Free energy of the spin-½ anisotropic XY ferromagnet in a field on the CdSO₄ net at T = 6

The infinite CdSO₄ net has sites A and B in each cell (x,y,z). The bonds are A–A(0,1,0), A–B, A–B(0,0,−1), B–B(1,0,0) and their translates, where a bare letter means cell 0. Each site has Pauli matrices X, Y, Z, and H is the sum of −2 XᵢXⱼ − YᵢYⱼ over bonds and −Zᵢ over sites. Bound f = −T ln tr e^(−H/T) per site.

Bounds are rounded outwards (lower ones down, upper ones up). Gaps and their scale Δ come from the printed numbers, and Δ is rounded up.

Cover the lattice with copies of a tile of N sites. The product of their Gibbs states gives Nf ≤ −T ln tr e^(−H_tile/T) + ⟨cut bonds⟩ (Gibbs–Bogoliubov). For a lower bound, put bonds related by H's symmetries in one class, and divide each coupling in the tile by the share of its class that the tiles keep. H is then the mean of that tiling's symmetric images, and as f is concave in H, Nf is at least the scaled tile's free energy.

The tile 1 = A, 2 = B has these levels.
even number of ↓: on ↑↑, ↓↓, [−2, −1; −1, 2] gives −√5, √5
odd number of ↓: on ↑↓, ↓↑, [0, −3; −3, 0] gives −3, 3
The trace is e^(1/2) + e^(0.372678) + e^(−0.37268) + e^(−1/2) ≈ 4.3958, and the cut bonds average zero, so f ≤ −4.4419. It lacks a class of bond, and so gives no lower bound.

The tile 1 = A(0,−1,0), 2 = B(0,−1,0), 3 = A, 4 = B, repeated by (1,0,0), (0,2,0) and (0,0,1), has these levels.
even number of ↓: the characteristic polynomial has the factor E⁶ − 67E⁴ + 851E² − 81, and the levels are −7.072, −4.109, −3, −0.310, 0.310, 3, 4.109, 7.072
odd number of ↓: −7.246, −3.936, −2.827, −0.136, 0.136, 2.827, 3.936, 7.246
With them unrounded, the trace is e^(1.21) + e^(1.18) + e^(0.68) + e^(0.66) + e^(1/2) + … ≈ 20.6205, so f ≤ −4.5394. Scaling 1–2, 3–4 by 2 and 1–3 by 4 makes the trace e^(2.99) + e^(2.95) + e^(2.04) + e^(2) + e^(0.95) + … ≈ 64.345, so f ≥ −6.2464.

These are the bounds from the most compact tiles found, with times that leave out that search.
N | bonds kept | f ≥ | f ≤ | time
2 | 1 of 4 | – | −4.4419 | <0.01 s
4 | 3 of 8 | −6.2464 | −4.5394 | <0.01 s
6 | 5 of 12 | −5.9692 | −4.5711 | <0.01 s
8 | 8 of 16 | −5.7202 | −4.6370 | 0.03 s

Now order the sites by z, then y, then x, then letter. Give each a shield, a few earlier sites, and let h be its bonds to earlier sites plus its field. By strong subadditivity, f is at least the mean over sites of ⟨h⟩ − T[S(site and shield) − S(shield)]. Each term alone is at least −T ln λmax(R), where R is e^(−h/T) traced over the site.
A has the earlier neighbours A(0,−1,0), B(0,0,−1), and R has eigenvalues 2.028, 2.144, 2.496, 2.612. Its shield then grows by B(−1,0,0), B(0,1,−1).
B has the earlier neighbours A, B(−1,0,0), and R has eigenvalues 2.028, 2.144, 2.496, 2.612. Its shield then grows by B(0,−1,0), A(1,−1,0).
So −3 ln(2.612 × 2.612) gives f ≥ −5.77. The Markov entropy decomposition instead minimizes that mean over density matrices that agree wherever their images under H's symmetries overlap, with shields grown to k sites. Its gap to the best tiling's f ≤ −4.6370 is given relative to Δ = 1.06, the most that the best lower bound lets f lie below −T ln 2.
k | unknown averages | f ≥ | gap/Δ | time
2 | 17 | −5.5304 | 84% | 0.08 s
3 | 113 | −5.2786 | 61% | 0.2 s
4 | 482 | −5.2093 | 54% | 1 s

These are some uncertified averages in the density matrices that attain those bounds, with a dash where none of them holds the sites.
average | k = 2 | k = 3 | k = 4
⟨XX⟩ on A, A(0,1,0) | 0.560 | 0.501 | 0.478
⟨YY⟩ on A, A(0,1,0) | 0.096 | 0.128 | 0.102
⟨XX⟩ on A, B | 0.560 | 0.501 | 0.474
⟨YY⟩ on A, B | 0.096 | 0.124 | 0.107
⟨Z⟩ on A | 0.112 | 0.120 | 0.121
⟨XX⟩ on A, B(−1,0,0) | 0.946 | 0.548 | 0.456
⟨XX⟩ on A(0,−1,0), B(−1,0,0) | – | 0.762 | 0.447
⟨XX⟩ on B(0,0,−1), B(−1,0,0) | – | 0.767 | 0.893
⟨XX⟩ on B, B(0,−1,0) | – | 0.321 | 0.434

With translations as the only lattice symmetry, k = 3 gives −5.4344. For comparison, the high-temperature series −T ln 2 − (11/2)T⁻¹ + (187/12)T⁻³ is no bound. It is set beside the bounds on f here.
T | k = 3 ≥ | tiles ≤ | series
24 | −16.876 | −16.760 | −16.864
12 | −8.828 | −8.564 | −8.767
6 | −5.279 | −4.637 | −5.003
3 | −4.280 | −2.941 | −3.336
3/2 | −4.221 | −2.399 | −0.089